The Neumann gap of a polyomino of 26 squares

· A B C · · ·
· D E F G · ·
· H I J K L ·
M N O P Q R S
T U V W X · ·
· · · Y Z · ·

With ∂ψ/∂n = 0 on the boundary of these 26 unit squares, the continuum −∇² has λ₁ = 0. Bound λ₂. How good are the upper bounds from its area and moments?

Bounds are rounded outwards (lower ones down, upper ones up). Widths and ratios come from the printed bounds.

Let m be the mean of ψ on a square. Over adjacent pairs, Σ(m − m′)² ≤ ∫|∇ψ|², and the variance within the squares is at most ∫|∇ψ|²/π². Adding the variances between and within them gives 1/λ₂ ≤ 1/a + 1/π², where a is the gap of the squares' graph Laplacian.

Dropping AD, BE, DH, EI, GK, NO, OP, PQ, QR, TU, UV, VW, WX and YZ leaves a tree. Join every pair of squares by its path. By Cauchy–Schwarz, 26/a is at most the largest total length of the paths through one link.

link | smaller side | sizes | each side's summed distances to it | total length
IJ | HIMNOTUV | 8, 18 | 16, 42 | 8×18 + 18×16 + 8×42 = 768
JK | KLQRSXZ | 7, 19 | 12, 47 | 7×19 + 19×12 + 7×47 = 690
FJ | ABCDEFG | 7, 19 | 10, 49 | 7×19 + 19×10 + 7×49 = 666
HI | HMNTU | 5, 21 | 8, 63 | 5×21 + 21×8 + 5×63 = 588
HN | MNTU | 4, 22 | 4, 84 | 4×22 + 22×4 + 4×84 = 512
CF | ABC | 3, 23 | 3, 72 | 3×23 + 23×3 + 3×72 = 354
KL | LRS | 3, 23 | 3, 72 | 3×23 + 23×3 + 3×72 = 354
KQ | QXZ | 3, 23 | 3, 72 | 3×23 + 23×3 + 3×72 = 354
JP | PWY | 3, 23 | 3, 60 | 3×23 + 23×3 + 3×60 = 318
MN | MT | 2, 24 | 1, 107 | 2×24 + 24×1 + 2×107 = 286
BC | AB | 2, 24 | 1, 95 | 2×24 + 24×1 + 2×95 = 262
LR | RS | 2, 24 | 1, 95 | 2×24 + 24×1 + 2×95 = 262
QX | XZ | 2, 24 | 1, 95 | 2×24 + 24×1 + 2×95 = 262
PW | WY | 2, 24 | 1, 83 | 2×24 + 24×1 + 2×83 = 238
EF | DE | 2, 24 | 1, 75 | 2×24 + 24×1 + 2×75 = 222
IO | OV | 2, 24 | 1, 73 | 2×24 + 24×1 + 2×73 = 218
MT | T | 1, 25 | 0, 131 | 25 + 131 = 156
AB | A | 1, 25 | 0, 119 | 25 + 119 = 144
RS | S | 1, 25 | 0, 119 | 25 + 119 = 144
XZ | Z | 1, 25 | 0, 119 | 25 + 119 = 144
NU | U | 1, 25 | 0, 109 | 25 + 109 = 134
WY | Y | 1, 25 | 0, 107 | 25 + 107 = 132
DE | D | 1, 25 | 0, 99 | 25 + 99 = 124
OV | V | 1, 25 | 0, 97 | 25 + 97 = 122
FG | G | 1, 25 | 0, 77 | 25 + 77 = 102

So a ≥ 13/384 and λ₂ ≥ 0.0337. The full Laplacian has the diagonal (2, 3, 2, 3, 4, 4, 2, 3, 4, 4, 4, 2, 2, 4, 4, 4, 4, 3, 1, 2, 3, 3, 4, 3, 2, 2). With 0.263 taken off it, the pivots are 1.74, 2.16, 1.27, 1.95, 2.15, 1.87, 1.20, 1.72, 1.32, −0.112, 52.1, 1.72, 1.74, 3.67, 4.28, 3.89, 3.37, 1.71, 0.152, 1.03, 0.891, 0.974, 2.74, 1.36, 1.34, 0.016. Only J's is negative, so a > 0.263 and λ₂ ≥ 0.256. From above, try a bilinear ψ with these corner values:

  · −14 −13  −9  −8   ·   ·   ·
  · −13 −12  −8  −2   3   ·   ·
  · −12 −10  −5   2   9  16   ·
−14 −12  −8  −1   6  14  19  24
−14 −12  −6   2   9  14  21  24
−14 −12  −6   6  11  13   ·   ·
  ·   ·   ·  11  12  13   ·   ·

Summed from A to Z, ∫|∇ψ|² = (12 + 102 + 172 + 28 + 160 + 328 + 370 + 64 + 274 + 390 + 460 + 316 + 24 + 160 + 376 + 348 + 276 + 226 + 106 + 24 + 216 + 640 + 274 + 84 + 124 + 16)/6 = 2785/3, ∫ψ² = (6090 + 4020 + 1720 + 4984 + 2836 + 544 + 508 + 4000 + 1432 + 204 + 2392 + 7726 + 6096 + 3328 + 568 + 750 + 4296 + 10516 + 17476 + 6096 + 3024 + 352 + 1900 + 5010 + 3658 + 5410)/36 = 26234/9 and ∫ψ = 5/4. Without its mean, ψ gives λ₂ ≤ 0.319. On triangles of diameter h, Crouzeix–Raviart elements with Liu's correction, and conforming linear ones, give these lower and upper bounds:

h | edges | lower | upper | width/upper | time
1 | 169 | 0.276 | 0.317 | 13% | 10 ms
1/2 | 650 | 0.287 | 0.303 | 5.3% | 30 ms
1/4 | 2548 | 0.2917 | 0.2974 | 1.9% | 70 ms
1/8 | 10088 | 0.2934 | 0.2956 | 0.74% | 0.6 s (also bounding λ₃ to λ₆)

From the picture's lower left corner, the centroid is (41/13, 3), the variances of x and y are 1249/507 and 85/39, and their covariance is −11/52. So 2x − y, less its mean, gives λ₂ ≤ 0.389, which is 1.3 times the table's 0.2956. The disc of equal area (Szegő–Weinberger) gives 1.8412²π/26 ≤ 0.410, or 1.4 times.